Bounds on the lowest ²Σ⁺ and ⁴Σ⁺ levels of BeH₃⁴⁺ (line with spacings R, 2R/3 and R, R = 1.25 bohr)

Three electrons move in the continuum around fixed nuclei: H(1), Be, H(2) and H(3) lie on a line in that order, with spacings R, 2R/3 and R, where R = 1.25. In atomic units Ĥ = h₁ + h₂ + h₃ + 1/r₁₂ + 1/r₁₃ + 1/r₂₃, with h = −∇²/2 − 1/r_H(1) − 4/r_Be − 1/r_H(2) − 1/r_H(3). Energies omit the nuclear repulsion, 4/0.8333 + 1/1.25 + 4/1.25 + 1/2.0833 + 4/2.0833 + 1/3.3333 ≈ 11.500. The point group is C∞v, of whose rotations about the z axis only multiples of 45° are used to sort the states. In each of the sectors ²Σ⁺ (totally symmetric) and ⁴Σ⁺, the levels are E₀ ≤ E₁ ≤ …, with each multiplet counted once. Enclose E₀.

Bounds are rounded outwards (lower ones and ρ down, upper ones up). Percentage gaps come from the printed numbers.

The simplest bound unites the centres. With the hydrogen-like g_A = −∇²/2 − 7/r_A, h = (1/7)g_H(1) + (4/7)g_Be + (1/7)g_H(2) + (1/7)g_H(3), so dropping the repulsion and filling each g's shells gives at least −55.125 for doublets (1s² 2s) and −36.75 for quartets (1s 2s 2p). The states of h below −1.17 are counted by the eigenvalues above 1 of its Birman–Schwinger kernel. Expanding that in 2024 Sturmians, with a bound on the rest, shows that eigenvalue number 31 is at most 0.963, so there are only 30: 10×σ + 6×π + 3×δ + φ. Gaussian orbitals |i⟩ approximate those, and 6×σ + 3×π + δ more allow for correlation. Bounds on their residuals prove h ≥ Σ eᵢ|i⟩⟨i| − 1.17(1 − P), where P projects on all 44. These are the main ones used below, with their radius about the centre of charge, their mean inverse distance from each kind of centre (which shows where they sit) and their e:

orbital | √⟨r²⟩ | ⟨1/r_H(1)⟩ | ⟨1/r_Be⟩ | ⟨1/r_H(2)⟩ | ⟨1/r_H(3)⟩ | e
1σ | 0.485 | 0.79 | 4.00 | 1.23 | 0.49 | −10.493
2σ | 1.06 | 0.68 | 1.18 | 1.68 | 0.73 | −4.804
3σ | 1.47 | 1.21 | 1.14 | 0.69 | 0.44 | −4.066
1π | 1.16 | 0.66 | 1.15 | 0.89 | 0.47 | −3.940
4σ | 1.9 | 0.44 | 0.72 | 0.77 | 1.18 | −2.899
5σ | 2.0 | 0.79 | 0.69 | 0.84 | 0.52 | −2.598
1δ | 2.0 | 0.48 | 0.61 | 0.56 | 0.40 | −2.191
1φ | 3.1 | 0.34 | 0.38 | 0.37 | 0.31 | −1.376

Without repulsion a configuration has its bare energy, the sum of its e. Bazley's projection restores part of the repulsion: by Cauchy–Schwarz, 1/r₁₂ is at least the operator that is (Q r₁₂ Q)⁻¹ on a set Q of orbital pairs and 0 elsewhere. One use of it is to split Ĥ into pairs, as half the sum of hᵢ + hⱼ + 2/rᵢⱼ. Each term is then above −13.497 (³Σ⁺) as a triplet and −16.831 (¹Σ⁺) as a singlet. That gives (3/4)(−13.497 − 16.831) ≥ −22.746 for doublets, which have on average 3/2 pairs of each kind, and (3/2)(−13.497) ≥ −20.246 for quartets, whose three pairs are all triplets. With the three projected repulsions kept together, a state with an electron outside P is only known to lie above the other two electrons' bound plus that electron's −1.17. That is a ceiling on the bounds, at −18.817 − 1.17 = −19.987 for doublets and −14.350 − 1.17 = −15.520 for quartets. With all pairs in Q, the sectors with the lowest bounds are:

sector | lowest configuration | bare | configurations | E₀ ≥
²Σ⁺ | (1σ)² 2σ | −10.493 − 10.493 − 4.804 = −25.790 | 3328 | −21.774
²Π | (1σ)² 1π | −10.493 − 10.493 − 3.940 = −24.926 | 4741 | −20.938
²Δ | (1σ)² 1δ | −10.493 − 10.493 − 2.191 = −23.177 | 3508 | ceiling
²Φ | (1σ)² 1φ | −10.493 − 10.493 − 1.376 = −22.362 | 2349 | ceiling
⁴Σ⁺ | 1σ 2σ 3σ | −10.493 − 4.804 − 4.066 = −19.363 | 1412 | −17.094
⁴Π | 1σ 2σ 1π | −10.493 − 4.804 − 3.940 = −19.237 | 2245 | −16.692
⁴Σ⁻ | 1σ (1π)² | −10.493 − 3.940 − 3.940 = −18.373 | 1076 | −15.837
⁴Δ | 1σ 2σ 1δ | −10.493 − 4.804 − 2.191 = −17.488 | 1628 | −15.551
⁴Φ | 1σ 2σ 1φ | −10.493 − 4.804 − 1.376 = −16.673 | 1085 | ceiling

The next bare energies in ²Σ⁺ are (1σ)² 3σ at −25.052, (1σ)² 4σ at −23.885 and (1σ)² 5σ at −23.584. The next bare energies in ⁴Σ⁺ are 1σ 2σ 4σ at −18.196, 1σ 2σ 5σ at −17.895 and 1σ 3σ 4σ at −17.458. With Q limited to pairs of the lowest orbitals (28 s in all), the ceiling and the first two levels' bounds are:

orbitals | ²Σ⁺ ceiling | E₀ ≥ | E₁ ≥ | ⁴Σ⁺ ceiling | E₀ ≥ | E₁ ≥
2 | −20.311 | −23.208 | −22.201 | −15.730 | −18.514 | −17.460
3 | −20.258 | −22.146 | −21.988 | −15.608 | −17.338 | −17.257
5 | −20.253 | −22.140 | −21.983 | −15.608 | −17.338 | −17.257
7 | −20.238 | −22.098 | −21.619 | −15.577 | −17.224 | −16.449
13 | −20.234 | −22.090 | −21.612 | −15.575 | −17.219 | −16.447
18 | −20.217 | −22.068 | −21.569 | −15.569 | −17.192 | −16.195
30 | −20.209 | −22.054 | −21.551 | −15.564 | −17.179 | −16.189
37 | −20.173 | −21.994 | −21.507 | −15.550 | −17.157 | −16.148
44 | −19.987 | −21.774 | −21.268 | −15.520 | −17.094 | −16.104

For a normalized ψ of K symmetrized correlated Gaussians, λ = ⟨Ĥ⟩ is an upper bound and r = (Ĥ − λ)ψ is the residual. If λ < ρ ≤ E₁, then (Ĥ − E₀)(Ĥ − ρ) ≥ 0, which gives Temple's E₀ ≥ λ − ‖r‖²/(ρ − λ). Even with half its kinetic energy, h is certified to stay above −20. So with T the electrons' kinetic energy and any s > 0, Ĥ + c ≥ (T + s)/2 for c = 60 + s/2. Dividing the product by Ĥ + c discounts the residual's short wavelengths, and gives the weighted bound E₀ ≥ λ − μ(ρ + c)/(ρ − λ) for a certified μ ≥ 2⟨r|(T + s)⁻¹|r⟩. Both norms are rounded up far enough to cover the rounding of λ.

²Σ⁺ has ρ = −21.268, s = 20 and c = 70:

K | λ | ‖r‖² | μ | Temple's bound | weighted bound | seconds
4 | −21.268 | 85.1 | 0.310 | no bound | no bound | 0.1
8 | −21.394 | 48.4 | 0.142 | −405.6 | −76.315 | 0.3
16 | −21.489 | 47.7 | 0.0896 | −237.4 | −41.247 | 0.7
32 | −21.539 | 32.1 | 0.0434 | −140.0 | −29.344 | 2.1
64 | −21.561 | 19.1 | 0.0131 | −86.8 | −23.740 | 7.7
128 | −21.566 | 9.03 | 0.00287 | −51.9 | −22.036 | 31
256 | −21.5676 | 4.93 | 0.000584 | −38.1 | −21.6626 | 120

In the last row ρ − λ = 0.2996, so the weighted bound subtracts 0.000584·48.732/0.2996 ≤ 0.0950.

⁴Σ⁺ has ρ = −16.104, s = 20 and c = 70:

K | λ | ‖r‖² | μ | Temple's bound | weighted bound | seconds
4 | −16.757 | 58.3 | 0.252 | −106.1 | −37.557 | 0.1
8 | −16.899 | 44.1 | 0.164 | −72.4 | −28.018 | 0.3
16 | −17.003 | 34.7 | 0.0821 | −55.7 | −21.925 | 0.7
32 | −17.046 | 20.0 | 0.0310 | −38.3 | −18.820 | 2.3
64 | −17.062 | 12.7 | 0.00999 | −30.4 | −17.625 | 7.6
128 | −17.066 | 7.37 | 0.00239 | −24.73 | −17.200 | 30
256 | −17.0675 | 3.60 | 0.000555 | −20.81 | −17.0986 | 120

In the last row ρ − λ = 0.9635, so the weighted bound subtracts 0.000555·53.896/0.9635 ≤ 0.0311.

Here are the lower bounds together. In brackets is each one's gap to the best upper bound, relative to the ionization energy (the ion's ground energy, from a separate trial function, less this level's upper bound: −18.633 + 21.567 = 2.934 for ²Σ⁺) and the mean electron repulsion (2.126 for ⁴Σ⁺).

method | ²Σ⁺ | ⁴Σ⁺
united centres | −55.125 (1144%) | −36.75 (926%)
bare | −25.790 (144%) | −19.363 (108%)
pairs | −22.746 (40%) | −20.246 (150%)
Bazley, 44 orbitals | −21.774 (7.0%) | −17.094 (1.2%)
Temple | −38.1 (563%) | −20.81 (176%)
weighted | −21.6626 (3.2%) | −17.0986 (1.5%)
E₀ ∈ | [−21.6626, −21.5676] | [−17.094, −17.0675]

⁴Σ⁺ − ²Σ⁺ is in [4.4736, 4.5951], and the first row whose bound on ⁴Σ⁺ proves that order is "bare". Adding 11.5 for the centres puts ²Σ⁺ above −10.163, at least 3.934 above separated ground-state Be²⁺ + H + H⁺ + H⁺ (at most −(4 − 5/16)² − 1/2 ≤ −14.097, by a screened 1s² trial function). Adding 11.5 for the centres puts ⁴Σ⁺ above −5.594, at least 3.406 above separated ground-state Be³⁺ + H + H + H⁺ (−8 − 1/2 − 1/2 = −9). The lowest doublet is ²Σ⁺, as the same methods give ²Π ≥ −20.938 and at least −19.987 in every other sector. The lowest quartet is ⁴Σ⁺, as the same methods give ⁴Π ≥ −16.692, ⁴Σ⁻ ≥ −15.837, ⁴Δ ≥ −15.551 and at least −15.520 in every other sector. The last trial functions have these means, which are not bounds (Σ runs over the electrons or their pairs, and equivalent centres are averaged):

state | kinetic energy | r₁₂ | Σ1/rᵢⱼ | Σ1/r_H(1) | Σ1/r_Be | Σ1/r_H(2) | Σ1/r_H(3)
²Σ⁺ | 15.456 | 1.20 | 3.807 | 2.150 | 8.238 | 3.827 | 1.901
⁴Σ⁺ | 12.254 | 1.75 | 2.126 | 2.652 | 5.924 | 3.343 | 1.758